Hydrogen in a spherical cavity with a screening cloud and a Neumann wall: Temple and Lehmann bounds

In atomic units, H = −½∇² − 1/r + 0.15 − 0.0005r² acts in the 3D continuum region r < 10, with ∂ψ/∂r = 0 at r = 10. The terms after the first two are the potential of a uniform cloud of charge −1 that fills the ball. Enclose E, the lowest level with ℓ = 3. Levels are counted within that sector.

Bounds, including intermediate ones, are rounded outwards (lower ones down, upper ones up). Gaps and percentages come from the printed numbers.

If E < ρ ≤ E₂, the second level, then (H − E)(H − ρ) ≥ 0. That gives Temple's E ≥ ⟨H⟩ − variance/(ρ − ⟨H⟩) whenever ⟨H⟩ < ρ. A polynomial with one node whose local energy Hψ/ψ is proved to exceed 0.323 shows that E₂ does too. Rounding down, take ρ = 0.32.

Put r = 10x and write the radial function as r³ f(x). On 0 < x < 1,
  Hf = [−x f″ − 8f′ − (20 − 30x + 10x³)f]/(200x).
The measure is x⁸ dx, and f needs f′(1) = −3f(1). The first three basis functions are
  f₁ = 4 − 3x,  Hf₁ = −(7/25)/x + 9/10 − (9/20)x − (1/5)x² + (3/20)x³
  f₂ = 5x − 4x²,  Hf₂ = −(1/5)/x − 7/50 + (23/20)x − (3/5)x² − (1/4)x³ + (1/5)x⁴
  f₃ = 6x² − 5x³,  Hf₃ = −27/50 + (3/20)x + (7/5)x² − (3/4)x³ − (3/10)x⁴ + (1/4)x⁵
i, j | ⟨fᵢ, fⱼ⟩ | ⟨fᵢ, Hfⱼ⟩ | ⟨Hfᵢ, Hfⱼ⟩
1, 1 | 97/495 | 73/3900 | 18539/10010000
1, 2 | 2/11 | 79579/4504500 | 2059/1108800
2, 2 | 73/429 | 619/36036 | 99559/48620000
1, 3 | 145/858 | 8341/500500 | 116143/62832000
2, 3 | 29/182 | 19969/1201200 | ≈0.00220423392
3, 3 | 41/273 | 112027/6806800 | ≈0.00252767323

Alone, f₁ has ⟨H⟩ = 2409/25220 ≈ 0.09552 and variance 3.272e-4. Subtracting 3.272e-4/0.2245 ≈ 0.00146 gives E ≥ 0.09406.
The 2×2 secular equation ε² − 0.441955ε + 0.0327793 ≈ 0 has roots 0.094282 and 0.34768 (rounded up), so E ≤ 0.094282. Lehmann's vector, which maximizes the Temple bound, is near
  f = 3f₁ − f₂ = 12 − 14x + 4x²,
  Hf = −(16/25)/x + 71/25 − (5/2)x + (7/10)x³ − (1/5)x⁴,
with ⟨H⟩ = 3203/33900 ≈ 0.094484 and variance 5.898e-5. Subtracting 5.898e-5/0.2255 ≈ 0.000262 gives E ≥ 0.094222.
The 3×3 secular equation ε³ − 1.15183ε² + 0.337077ε − 0.0223726 ≈ 0 has roots 0.094234, 0.32335 and 0.73426 (rounded up), so E ≤ 0.094234. Lehmann's vector is near
  f = 6f₁ − 4f₂ + f₃ = 24 − 38x + 22x² − 5x³,
  Hf = −(22/25)/x + 271/50 − (143/20)x + (13/5)x² + (23/20)x³ − (11/10)x⁴ + (1/4)x⁵,
with ⟨H⟩ ≈ 0.0942686 and variance 1.015e-5. Subtracting 1.015e-5/0.2257 ≈ 0.0000450 gives E ≥ 0.0942236.

More polynomials close the gap, which is given relative to Δ = E₂ − E ≈ 0.229:
functions | Ritz upper | Temple with Ritz's vector | Lehmann lower | gap/Δ | seconds
1 | 0.0956 | 0.0940 | 0.0940 | 0.0070 | 0.002
2 | 0.094282 | 0.094150 | 0.094222 | 2.6e-4 | 0.002
3 | 0.0942338 | 0.0942207 | 0.0942240 | 4.3e-5 | 0.003
4 | 0.09423128 | 0.09423090 | 0.09423099 | 1.3e-6 | 0.006
6 | 0.09423123483 | 0.09423123465 | 0.09423123469 | 6.1e-10 | 0.007

At ρ = 0.32, raising the lower bound from 0.0942240 to 0.09423123469 closes 74% of the 3-function gap.

The sector's lowest level of H + g/r is concave in g, with slope ⟨1/r⟩. Local-energy bounds put it above 0.106437 at g = 0.1, above 0.081975 at g = −0.1 and below 0.094232 at g = 0. The two chords give 0.12205 ≤ ⟨1/r⟩ ≤ 0.12257.